Bounds from concavity in the Hubbard model with correlated hopping on a chain with four-rings and four sites per cell at n = 7/4

Spin-½ electrons move on an infinite one-dimensional lattice with sites A, B, C and D in each cell. Each cell's bonds, with the far end's cell offset in brackets, are of five types:
  α: A–C
  β: A–D
  γ: B–C
  δ: A–A(1)
  ζ: D–D(1)
Coordination numbers are 4 for A, 1 for B, 2 for C, and 3 for D.

  H = Σ_bonds [−t T_ij + κ(X_ij + X_ji)] + Σ_sites U d_i,

with T_ij = Σ_σ (c†_iσ c_jσ + h.c.), n_i = n_i↑ + n_i↓, d_i = n_i↑ n_i↓ and X_ij = Σ_σ (c†_iσ c_jσ + h.c.) n_i,−σ. Here t = 1, κ = −0.5 and U = 4. There are n = 7/4 electrons per site, or 7 per cell, and e is the ground-state energy per site. What do energy bounds at other values of U prove about w = ⟨∂H/∂U⟩ per site, in any ground state at U = 4?

Bounds on e and w are rounded outwards (lower ones down, upper ones up). Gaps come from the printed numbers.

Here w = 0.25⟨d_i on A⟩ + 0.25⟨d_i on B⟩ + 0.25⟨d_i on C⟩ + 0.25⟨d_i on D⟩, averaged over equivalent terms. The ground state at U = 4 is a trial state at any other U, so e(U) ≤ e(4) + (U − 4)w. A lower bound at a larger U therefore limits w from below, and one at a smaller U from above.

Lower bounds come from Anderson's argument. In a symmetry-averaged state equivalent terms have equal means, so one cell of H − μ Σ n_i has the same mean as any cluster operator h with the same total coefficient for each type of term. That mean is at least the lowest level of h over all particle numbers, or the sum of these if several clusters share h. The coefficients are optimized on the sites A0 D0 A1 D1 (I) and A0 B0 C0 D0 (II), and then on A0 D0 A1 B1 C1 D1 A2 D2, there with T_ij and S_i·S_j allowed on further pairs (S_i the spin at i), in 5 s a point. Sites are named by position, so B1 is site B of cell 1. Upper bounds are from matrix-product states of bond dimension up to 56. The gap between the two is given relative to the energy that the upper bound gains over uncorrelated sites, filled at random so as to minimize just the on-site terms.

At U = 4, with sites numbered from 1 as listed, the coefficients on four sites, at μ = 8.61, round to
  h on I = −(T_12 + T_34)/2 − T_13 − T_24 − 0.5(X_12 + X_34)/2 − 0.5(X_21 + X_43)/2 − (X_13 + X_31)/2 − (X_24 + X_42)/2 + 5.14(d_1 + d_3)/2 + 4(d_2 + d_4)/2 − 8.68(n_1 + n_3)/2 − 8.61(n_2 + n_4)/2.
  h on II = −T_13 − T_23 − 0.5 X_13 − 0.5 X_31 − 0.5 X_23 − 0.5 X_32 − 1.14 d_1 + 4 d_2 + 4 d_3 + 0.07 n_1 − 8.61 n_2 − 8.61 n_3.
With 0, 1, 2, … electrons the lowest levels are about 0.00, −5.82, −11.88, −16.74, −21.47, −24.21, −26.439, −26.438, −25.44 on I; 0.00, −9.66, −18.97, −24.27, −27.441, −27.441, −27.441, −27.440, −27.440 on II. The proved minima give e ≥ [−26.4393 − 27.4407 + 8.61 × 7]/4 ≥ 1.597.

At U = 8, the coefficients on four sites, at μ = 12.37, round to
  h on I = −(T_12 + T_34)/2 − T_13 − T_24 − 0.5(X_12 + X_34)/2 − 0.5(X_21 + X_43)/2 − (X_13 + X_31)/2 − (X_24 + X_42)/2 + 9.29(d_1 + d_3)/2 + 8(d_2 + d_4)/2 − 12.51(n_1 + n_3)/2 − 12.37(n_2 + n_4)/2.
  h on II = −T_13 − T_23 − 0.5 X_13 − 0.5 X_31 − 0.5 X_23 − 0.5 X_32 − 1.29 d_1 + 8 d_2 + 8 d_3 + 0.14 n_1 − 12.37 n_2 − 12.37 n_3.
The levels are about 0.00, −7.72, −15.37, −21.83, −28.03, −31.14, −33.612, −33.613, −32.47 on I; 0.00, −13.41, −25.83, −31.54, −34.501, −34.501, −34.501, −34.496, −34.490 on II. The proved minima give e ≥ [−33.6131 − 34.5010 + 12.37 × 7]/4 ≥ 4.618. A separate certificate, not shown, has less rounded coefficients, and its own minima over all particle numbers give 4.620.

The table's other lower bounds, including all those on 8 sites, come from separate certificates that are not shown. Unless stated otherwise, what follows uses the better lower bound in each row.
U | lower bound, 4 sites | lower bound, 8 sites | upper bound | uncorrelated sites | gap
0 | −1.447 | −1.273 | – | – | –
1 | −0.682 | −0.512 | – | – | –
2 | 0.079 | 0.248 | 0.352 | 1.500 | 9.1%
3 | 0.839 | 1.006 | – | – | –
4 | 1.597 | 1.763 | 1.869 | 3.000 | 9.4%
6 | 3.111 | 3.274 | – | – | –
8 | 4.620 | 4.782 | 4.890 | 6.000 | 9.7%
12 | 7.634 | 7.794 | – | – | –
16 | 10.643 | 10.802 | – | – | –

The chords from U = 4 are:
  to 0: w ≤ (1.869 + 1.273)/4 ≤ 0.786
  to 1: w ≤ (1.869 + 0.512)/3 ≤ 0.794
  to 2: w ≤ (1.869 − 0.248)/2 ≤ 0.811
  to 3: w ≤ (1.869 − 1.006) ≤ 0.863
  to 6: w ≥ (3.274 − 1.869)/2 ≥ 0.702
  to 8: w ≥ (4.782 − 1.869)/4 ≥ 0.728
  to 12: w ≥ (7.794 − 1.869)/8 ≥ 0.740
  to 16: w ≥ (10.802 − 1.869)/12 ≥ 0.744
So 0.744 ≤ w ≤ 0.786, from U = 16 and 0. The trial state has 0.757 (uncertified). With four sites the range is 0.731 to 0.829. The short chord to 6 is not the best, and over so small a step the gap 0.106 amounts to 0.053 in w.

At U = 2 the best chords go to 16 and 0: w ≥ (10.802 − 0.352)/14 ≥ 0.746 and w ≤ (0.352 + 1.273)/2 ≤ 0.813, against 0.760 in the trial state.
At U = 8 the best chords go to 16 and 0: w ≥ (10.802 − 4.890)/8 ≥ 0.739 and w ≤ (4.890 + 1.273)/8 ≤ 0.771, against 0.754 in the trial state.
These two ranges overlap, so they do not prove that w changes at all. Concavity also fills in the table: e(5) is at least the average of 1.763 and 3.274, so at least 2.518, and at most 1.869 + 1 × (0.786) ≤ 2.655.